From density inequalities to an energy bound: U⁵⁸⁺

U⁵⁸⁺ (selenium-like uranium) has 34 electrons and a fixed nucleus, with H = Σᵢ(−½∇ᵢ² − 92/rᵢ) + W (continuum, nonrelativistic, atomic units), where W sums 1/rᵢⱼ over 561 pairs. A state with density ρ has kinetic energy T ≥ K∫ρ^(5/3) with K = 2.235 (Lieb–Thirring, with Frank, Hundertmark, Jex and Nam's constant), and ⟨W⟩ ≥ D(ρ) − C∫ρ^(4/3) with C = 1.68 (Lieb–Oxford), where D is the Hartree energy. Use them to bound U⁵⁸⁺'s lowest energy E.

Bounds are rounded outwards (lower ones down, upper ones up). Gaps and percentages come from the printed numbers.

The Hartree–Fock determinant [Ar] 3d¹⁰ 4s² 4p⁴ ³P gives E ≤ −22964. It has T = 22965 against K∫ρ^(5/3) = 16981, and a repulsion 301 below its Hartree energy against the allowance C∫ρ^(4/3) = 650 (ρ spherically averaged). So Lieb–Thirring gives away 5984, or 26% of T, and Lieb–Oxford 349.

Without W, Lieb–Thirring gives E ≥ −1.471 × 92² × 34^(1/3) ≥ −40335, where the exact shells give −92²(2/2 + 8/8 + 18/18 + 6/32) ≥ −26979. To keep W, use D(ρ) ≥ ∫Vρ − D(σ), which drops D(ρ − σ) ≥ 0. Here σ is a sum of Gaussians of charges q and radii a, with the potential V = Σq erf(r/a)/r. Then E ≥ 34μ − D(σ) + ∫min[Kρ^(5/3) − Cρ^(4/3) − (92/r − V + μ)ρ], minimized over ρ at each point. With (q, a) = (0.39, 0.0031), (2.4, 0.015), (8.4, 0.045), (22.8, 0.12) and μ = −200, E ≥ −35394. That is still 8415 below the bare shells.

Instead, apply Lieb–Thirring only to a share ε of T, just to tame the concave term, and keep the rest exact. As f(ρ) = εKρ^(5/3) − Cρ^(4/3) ≥ −C²ρ/(4εK), that costs about εT + 34C²/(4εK) = 22965ε + 10.7/ε, which suggests ε ≈ 0.022. The full bound is best at ε = 0.021, which leaves 34 electrons in h = −0.4895∇² − 92/r + V − C²/(0.084K), a shift of about 15.0. Then (q, a) = (1.2, 0.0093), (5.4, 0.037), (18.1, 0.11), (9.3, 0.25) gives D(σ) ≤ 4036.4 (the unrounded sum of self-energies near 61.8, 314, 1188, 138 and cross terms near 192, 222, 50.3, 950, 224, 695) and, per electron, the lower bounds 1s² −3875.8, 2s² −779.0, 2p⁶ −757.4, 3s² −289.8, 3p⁶ −279.8, 3d¹⁰ −261.7, 4s² −152.9, 4p⁴ −148.4, so E ≥ −19628.8 − 4036.4 ≥ −23666.

A better line under f is a tangent to its convex envelope g, taken at the local value of σ: f(ρ) ≥ g(σ) + g′(σ)(ρ − σ). For ε = 0.029, g = f above ρ = (C/(2εK))³ = 2177, where the determinant has about 9.4 electrons. Now h = −0.4855∇² − 92/r + V + g′(σ), with (q, a) = (0.16, 0.0049), (1.2, 0.011), (5.5, 0.039), (17.8, 0.11), (9.4, 0.25). The tables give its terms at a few radii (adding V's parts as rounded), and then its filled levels beside the unscreened ones.

r | σ | V | g′(σ)
0.01 | 92700 | 16 + 96 + 156 + 182 + 42 = 492 | 120
0.02 | 21200 | 8 + 59 + 146 + 181 + 42 = 436 | 20.8
0.05 | 5280 | 3 + 24 + 102 + 171 + 42 = 342 | −6.25
0.1 | 1170 | 2 + 12 + 55 + 143 + 40 = 252 | −10.9
0.2 | 145 | 0.8 + 6.0 + 27.5 + 88.1 + 34.9 = 157.3 | −10.9
0.5 | 1.98 | 0.3 + 2.4 + 11.0 + 35.6 + 18.7 = 68.0 | −10.9

subshell | electrons | −92²/(1.942n²) | determinant's orbital energy | level ≥
1s | 2 | −4358 | −3839 | −3803.3
2s | 2 | −1090 | −772 | −770.9
2p | 6 | −1090 | −750 | −752.3
3s | 2 | −484 | −281 | −285.7
3p | 6 | −484 | −271 | −276.5
3d | 10 | −484 | −252 | −259.5
4s | 2 | −272 | −140 | −149.0
4p | 4 | −272 | −135 | −144.8

With D(σ) ≤ 4054.1 (the unrounded sum of self-energies near 2.08, 52.2, 309, 1149, 141 and cross terms near 18.0, 25.3, 29.2, 6.79, 184, 218, 50.9, 947, 231, 691) and ∫[σg′(σ) − g(σ)] ≤ 149.5, E ≥ −19364.8 − 4054.1 − 149.5 ≥ −23569. Other shares, with σ refitted, give:

ε | constant shift: E ≥ | tangent: E ≥ | gain
0.007 | −24359 | −24359 | none
0.01 | −23969 | −23963 | 6
0.06 | −24292 | −23702 | 590
0.1 | −25292 | −23951 | 1341

Evaluating each step in the determinant splits the gap (uncertified):

step | constant, ε = 0.021 | tangent, ε = 0.029
Lieb–Oxford | 349.0 | 349.0
Lieb–Thirring on εT | 125.7 | 173.5
replacing f by a line | 217.4 | 74.5
D(ρ − σ) | 0.3 | 0.4
the rest (orbital relaxation, mesh and rounding) | 9.6 | 7.6

The pointwise, constant and tangent bounds miss the determinant by 54%, 3.1% and 2.6% of its energy. In the last, Lieb–Oxford causes 58% of the gap. The bound −23569 closes 85% of the bare shells' gap. Onsager's smearing, which needs no share of T, gives the best bound, E ≥ −23248. The pointwise, constant and tangent bounds took 0.4, 0.8 and 4 seconds, but the constant one started from the σ of Onsager's bound, which took 3.